Order of two Bloch levels at Γ in a tetragonal lattice with space group P4₂nm

A particle in the infinite continuum has H = −∇² + V, with

V = 0.8 C₁ + C₂ + 0.6 C₃
C₁ = cos x sin z + cos y sin z
C₂ = sin x sin y cos z
C₃ = sin 2z

The coordinates are the phases bᵢ·r of the cell's reciprocal basis, so ∇² = ∂x² + ∂y² + 0.75∂z², with energies in units of ħ²b₁²/2m. Reciprocal vectors G = (h, j, l) have integer entries, and |G|² = h² + j² + 0.75l².

At Bloch vector k = (0, 0, 0), sector A is even under (x, y, z) → (−x + π, y + π, z + π), and odd under (x + π, −y + π, z + π). Sector B is odd under (−x + π, y + π, z + π) and (−y, −x, z). Bound their lowest levels, E_A and E_B, and Δ = E_B − E_A.

Bounds are rounded outwards (lower ones down, upper ones up), and each term in a sum's upper bound is rounded up. Percentages and bounds on Δ come from the printed numbers.

Term by term V ≥ −(0.8×2 + 1×1 + 0.6×1) = −3.2, and subdividing the cell proves V ≥ v = −1.92.

Sector A has symmetrized waves of kinetic energy 1, 1.75, 1.75, …, of which six are needed.

function | kinetic energy t | mean square
f₁ = sin x | 1 | 1/2
f₂ = sin y cos z | 1.75 | 1/4
f₃ = sin x cos y sin z | 2.75 | 1/8
f₄ = sin x sin 2z | 4 | 1/4
f₅ = sin 2x sin z | 4.75 | 1/4
f₆ = cos 2x sin y cos z | 5.75 | 1/8

C₁f₁ = f₃ + (1/2) f₅
C₂f₁ = (1/2) f₂ − (1/2) f₆
C₃f₁ = f₄
Vf₁ = 0.5 f₂ + 0.8 f₃ + 0.6 f₄ + 0.4 f₅ − 0.5 f₆

So f₁ has energy θ = 1, and squared couplings (after normalization) w₂ = 0.5²/2 = 0.125, w₃ = 0.8²/4 = 0.16, w₄ = 0.6²/2 = 0.18, w₅ = 0.4²/2 = 0.08 and w₆ = 0.5²/4 = 0.0625. W = V − v is nonnegative with mean 1.92 in f₁, so Cauchy–Schwarz gives W ≥ |Wf₁⟩⟨Wf₁|/⟨f₁, Wf₁⟩ (Aronszajn). This rank-one term lifts the lowest level of −∇² + v from −0.92 to at least E, for any E between that and the next level, −0.17, at which Σ w/(t + v − E) ≤ 1.92²/(E + 0.92) − 1.92. At E = −0.22 the left side is 0.125/0.05 + 0.16/1.05 + 0.18/2.3 + 0.08/3.05 + 0.0625/4.05 ≤ 2.500 + 0.153 + 0.079 + 0.027 + 0.016 = 2.775 and the right is at least 3.346, so E_A ≥ −0.22. V averages 0 in f₂, so f₁ + u f₂ has energy (1 + 0.5 u + 0.875 u²)/(1 + 0.5 u²), and u = −0.56 gives E_A ≤ 0.86.

Sector B starts at t = 1, 4, 4, …, of which four are needed.

function | t | mean square
g₁ = cos x − cos y | 1 | 1
g₂ = cos x sin 2z − cos y sin 2z | 4 | 1/2
g₃ = cos 2x sin z − cos 2y sin z | 4.75 | 1/2
g₄ = sin 2x sin y cos z − sin x sin 2y cos z | 5.75 | 1/4

C₁g₁ = (1/2) g₃
C₂g₁ = (1/2) g₄
C₃g₁ = g₂
Vg₁ = 0.6 g₂ + 0.4 g₃ + 0.5 g₄

Here θ = 1, and w₂ = 0.6²/2 = 0.18, w₃ = 0.4²/2 = 0.08 and w₄ = 0.5²/4 = 0.0625. Now W has mean 1.92, and E = 0.81 lies between −0.92 and 2.08. The sum is 0.18/1.27 + 0.08/2.02 + 0.0625/3.02 ≤ 0.142 + 0.040 + 0.021 = 0.203, against 1.92²/1.73 − 1.92 ≥ 0.21, so E_B ≥ 0.81. V averages 0 in g₂, so g₁ + u g₂ has energy (1 + 0.6 u + 2 u²)/(1 + 0.5 u²), and u = −0.2 gives E_B ≤ 0.95.

So far −0.05 ≤ Δ ≤ 1.17, which leaves the order open. Now let P project on a sector's n functions of least kinetic energy, listed above or not. Ritz's upper bound ignores the rest. Schur's lower bound keeps the couplings to them, but lowers V to −1.92 among them. Aronszajn's lowers W = V + 1.92 ≥ 0 to WP(PWP)⁻¹PW, and also bounds the second level, which Temple's inequality needs.

sector | n | Ritz (upper) | Schur | Aronszajn | Temple | (upper − best lower)/splitting | time
A | 1 | 1.00 | −0.30 | −0.22 | no bound | 528% | 2 ms
A | 3 | 0.85 | −0.03 | 0.06 | no bound | 342% | 2 ms
A | 9 | 0.717 | 0.650 | 0.654 | 0.328 | 27% | 3 ms
A | 21 | 0.6819 | 0.6723 | 0.6728 | 0.5888 | 3.9% | 3 ms
A | 49 | 0.67508 | 0.67473 | 0.67474 | 0.66886 | 0.15% | 8 ms
A | 111 | 0.6747873 | 0.6747849 | 0.6747849 | 0.6747118 | 0.0010% | 21 ms
B | 1 | 1.00 | 0.79 | 0.81 | 0.70 | 82% | 3 ms
B | 3 | 0.942 | 0.879 | 0.881 | 0.864 | 26% | 3 ms
B | 8 | 0.90673 | 0.90586 | 0.90588 | 0.90423 | 0.37% | 3 ms
B | 18 | 0.90627 | 0.90596 | 0.90596 | 0.90525 | 0.13% | 4 ms
B | 40 | 0.9060133 | 0.9060121 | 0.9060121 | 0.9060059 | 0.00052% | 6 ms

Hence 0.2312248 ≤ Δ ≤ 0.2312284, and A is lower. Among all the levels at this k (uncertified), E_A is shared by bands 4 and 5 and E_B is band 6.

First-order perturbation theory gives Δ = 0, missing the splitting. Second order gives 1 − 0.125/0.75 − 0.16/1.75 − 0.18/3 − 0.08/3.75 − 0.0625/4.75 ≈ 0.64741 for A, which is provably too low, by about 12% of |Δ|. For B it gives 1 − 0.18/3 − 0.08/3.75 − 0.0625/4.75 ≈ 0.90551, which is provably too low, by about 0.22% of |Δ|.

Against E_B ≈ 0.906012 (from a more precise calculation), at n = 8 the Ritz value, 0.906727, is 0.000715 too high and the Schur bound, 0.905860, is 0.000152 too low. The omitted part of the state has mean kinetic energy 11 and mean potential −0.2 (uncertified), where the bound assumes −1.92. Giving every omitted function the least of their kinetic energies, 8, makes the Schur bound 0.905272, which multiplies its error by 4.9. Using the floor −3.2 instead makes the Schur bound 0.905700, which multiplies its error by 2.1.